Sobolev-type inequalities for a quadratic-plus-quartic potential on the line

(a) A particle on the line has H = −d²/dx² + V with V = 4x⁴ + x²/4 (ħ²/2m = 1). E₀ is its lowest energy. Bound E₀ from below by integrals over the classically allowed region.
(b) As in (a), with V = 4x⁴ + 2x².
(c) As in (a), with V = 4x⁴ + 9x².

Bounds are rounded outwards (lower ones down, upper ones up), and integrals are rounded up. Gaps and percentages come from the rounded numbers as printed.

(a) The ground state has no node, so work among even states. By symmetry all formulas are written for x > 0.

On the line, a well −v binds with energy at most κ², where κ^(2p − 1) = Cₚ∫vᵖ, C₁ = 1/2, C₂ = 3/16 and C₃ = 5/36 (Keller's sharp form of Sobolev's inequality). V increases, so with μ = V(R) it is at least μ − v, where v = μ − V on |x| < R and 0 elsewhere.

With x = Rs, μ − V = a(1 − s⁴) + b(1 − s²), where a = 4R⁴ and b = R²/4. With Iₚ = ∫vᵖ over (0, R), E₀ ≥ μ − (2CₚIₚ)^(2/(2p − 1)).

I₁ = R(4a/5 + 2b/3) = 16R⁵/5 + R³/6. At R = 0.7, with each term rounded up, that is at most 0.5379 + 0.0572 = 0.5951, so E₀ ≥ 4·0.7⁴ + (1/4)·0.7² − (0.5951)² > 0.7287.

I₂ = R(32a²/45 + 128ab/105 + 8b²/15) = 512R⁹/45 + 128R⁷/105 + R⁵/30. At R = 1, with each term rounded up, that is at most 11.38 + 1.22 + 0.04 = 12.64, so E₀ ≥ 4 + 1/4 − ((3/8)·12.64)^(2/3) > 1.4282.

I₃ = R(128a³/195 + 1984a²b/1155 + 32ab²/21 + 16b³/35) = 8192R¹³/195 + 7936R¹¹/1155 + 8R⁹/21 + R⁷/140. At R = 1.1, with each term rounded up, that is at most 145.1 + 19.7 + 0.9 + 0.1 = 165.8, so E₀ ≥ 4·1.1⁴ + (1/4)·1.1² − ((5/18)·165.8)^(2/5) > 1.5317.

Upper bound. The mean energy of any trial state is at least E₀. The state ψ = e^(−ax²/2) has ⟨xⁿ⁺²⟩/⟨xⁿ⟩ = (n + 1)/(2a), and kinetic energy a/2. So ⟨H⟩ = a/2 + 3/a² + 1/(8a), which has a minimum near a = 2.33, and a = 5/2 gives E₀ ≤ 5/4 + 12/25 + 1/20 = 89/50 = 1.78.

A more flexible state does better. Take ψ = (1 + x²)φ with φ = e^(−7x²/4), so that ψ′/φ = −7x³/2 − 3x/2. Averaging over the normalized φ², ⟨xⁿ⁺²⟩/⟨xⁿ⟩ = (n + 1)/7, so ⟨x²⟩ = 1/7, ⟨x⁴⟩ = 3/49, ⟨x⁶⟩ = 15/343 and ⟨x⁸⟩ = 15/343. Then
  norm = ⟨x⁴ + 2x² + 1⟩ = 3/49 + 2/7 + 1 = 66/49
  kinetic = ⟨49x⁶/4 + 21x⁴/2 + 9x²/4⟩ = 15/28 + 9/14 + 9/28 = 3/2
  potential = ⟨4x⁸ + 33x⁶/4 + 9x⁴/2 + x²/4⟩ = 60/343 + 495/1372 + 27/98 + 1/28 = 83/98
and E₀ ≤ (3/2 + 83/98)/(66/49) = 115/66 < 1.7425.

So 1.5317 ≤ E₀ ≤ 1.7425, a gap of 12% of the zero-point energy. Numerically (uncertified) E₀ ≈ 1.73970. On the same scale the lower bounds 0.7287, 1.4282 and 1.5317 miss it by 58%, 18% and 12%, and the upper bounds 1.7800 and 1.7425 by 2.3% and 0.16%.

(b) With x = Rs, μ − V = a(1 − s⁴) + b(1 − s²), where a = 4R⁴ and b = 2R².

I₁ = R(4a/5 + 2b/3) = 16R⁵/5 + 4R³/3. At R = 0.6, with each term rounded up, that is at most 0.2489 + 0.288 = 0.5369, so E₀ ≥ 4·0.6⁴ + 2·0.6² − (0.5369)² > 0.9501.

I₂ = R(32a²/45 + 128ab/105 + 8b²/15) = 512R⁹/45 + 1024R⁷/105 + 32R⁵/15. At R = 0.9, with each term rounded up, that is at most 4.41 + 4.67 + 1.26 = 10.34, so E₀ ≥ 4·0.9⁴ + 2·0.9² − ((3/8)·10.34)^(2/3) > 1.7762.

I₃ = R(128a³/195 + 1984a²b/1155 + 32ab²/21 + 16b³/35) = 8192R¹³/195 + 63488R¹¹/1155 + 512R⁹/21 + 128R⁷/35. At R = 1.1, with each term rounded up, that is at most 145.1 + 156.9 + 57.5 + 7.2 = 366.7, so E₀ ≥ 4·1.1⁴ + 2·1.1² − ((5/18)·366.7)^(2/5) > 1.9201.

Upper bound. The state ψ = e^(−ax²/2) has ⟨xⁿ⁺²⟩/⟨xⁿ⟩ = (n + 1)/(2a), and kinetic energy a/2. So ⟨H⟩ = a/2 + 3/a² + 1/a, which has a minimum near a = 2.58, and a = 5/2 gives E₀ ≤ 5/4 + 12/25 + 2/5 = 213/100 = 2.13.

A more flexible state does better. Take ψ = (1 + 5x²/6)φ with φ = e^(−15x²/8), so that ψ′/φ = −25x³/8 − 25x/12. Averaging over the normalized φ², ⟨xⁿ⁺²⟩/⟨xⁿ⟩ = 2(n + 1)/15, so ⟨x²⟩ = 2/15, ⟨x⁴⟩ = 4/75, ⟨x⁶⟩ = 8/225 and ⟨x⁸⟩ = 112/3375. Then
  norm = ⟨25x⁴/36 + 5x²/3 + 1⟩ = 1/27 + 2/9 + 1 = 34/27
  kinetic = ⟨625x⁶/64 + 625x⁴/48 + 625x²/144⟩ = 25/72 + 25/36 + 125/216 = 175/108
  potential = ⟨25x⁸/9 + 145x⁶/18 + 22x⁴/3 + 2x²⟩ = 112/1215 + 116/405 + 88/225 + 4/15 = 6296/6075
and E₀ ≤ (175/108 + 6296/6075)/(34/27) = 64559/30600 < 2.1098.

So 1.9201 ≤ E₀ ≤ 2.1098, a gap of 9.0% of the zero-point energy. Numerically (uncertified) E₀ ≈ 2.10849. On the same scale the lower bounds 0.9501, 1.7762 and 1.9201 miss it by 55%, 16% and 8.9%, and the upper bounds 2.1300 and 2.1098 by 1.0% and 0.062%.

(c) With x = Rs, μ − V = a(1 − s⁴) + b(1 − s²), where a = 4R⁴ and b = 9R².

I₁ = R(4a/5 + 2b/3) = 16R⁵/5 + 6R³. At R = 0.5, with each term rounded up, that is at most 0.1 + 0.75 = 0.85, so E₀ ≥ 4·0.5⁴ + 9·0.5² − (0.85)² = 711/400 > 1.777.

I₂ = R(32a²/45 + 128ab/105 + 8b²/15) = 512R⁹/45 + 1536R⁷/35 + 216R⁵/5. At R = 0.8, with each term rounded up, that is at most 1.53 + 9.21 + 14.16 = 24.9, so E₀ ≥ 4·0.8⁴ + 9·0.8² − ((3/8)·24.9)^(2/3) > 2.964.

I₃ = R(128a³/195 + 1984a²b/1155 + 32ab²/21 + 16b³/35) = 8192R¹³/195 + 95232R¹¹/385 + 3456R⁹/7 + 11664R⁷/35. At R = 0.95, with each term rounded up, that is at most 21.6 + 140.7 + 311.2 + 232.8 = 706.3, so E₀ ≥ 4·0.95⁴ + 9·0.95² − ((5/18)·706.3)^(2/5) > 3.118.

Upper bound. The state ψ = e^(−ax²/2) has ⟨xⁿ⁺²⟩/⟨xⁿ⟩ = (n + 1)/(2a), and kinetic energy a/2. So ⟨H⟩ = a/2 + 3/a² + 9/(2a), which has a minimum near a = 3.52, and a = 7/2 gives E₀ ≤ 7/4 + 12/49 + 9/7 = 643/196 < 3.281.

So 3.118 ≤ E₀ ≤ 3.281, a gap of 5.0% of the zero-point energy. Numerically (uncertified) E₀ ≈ 3.2758. On the same scale the lower bounds 1.777, 2.964 and 3.118 miss it by 46%, 9.5% and 4.8%, and the upper by 0.16%.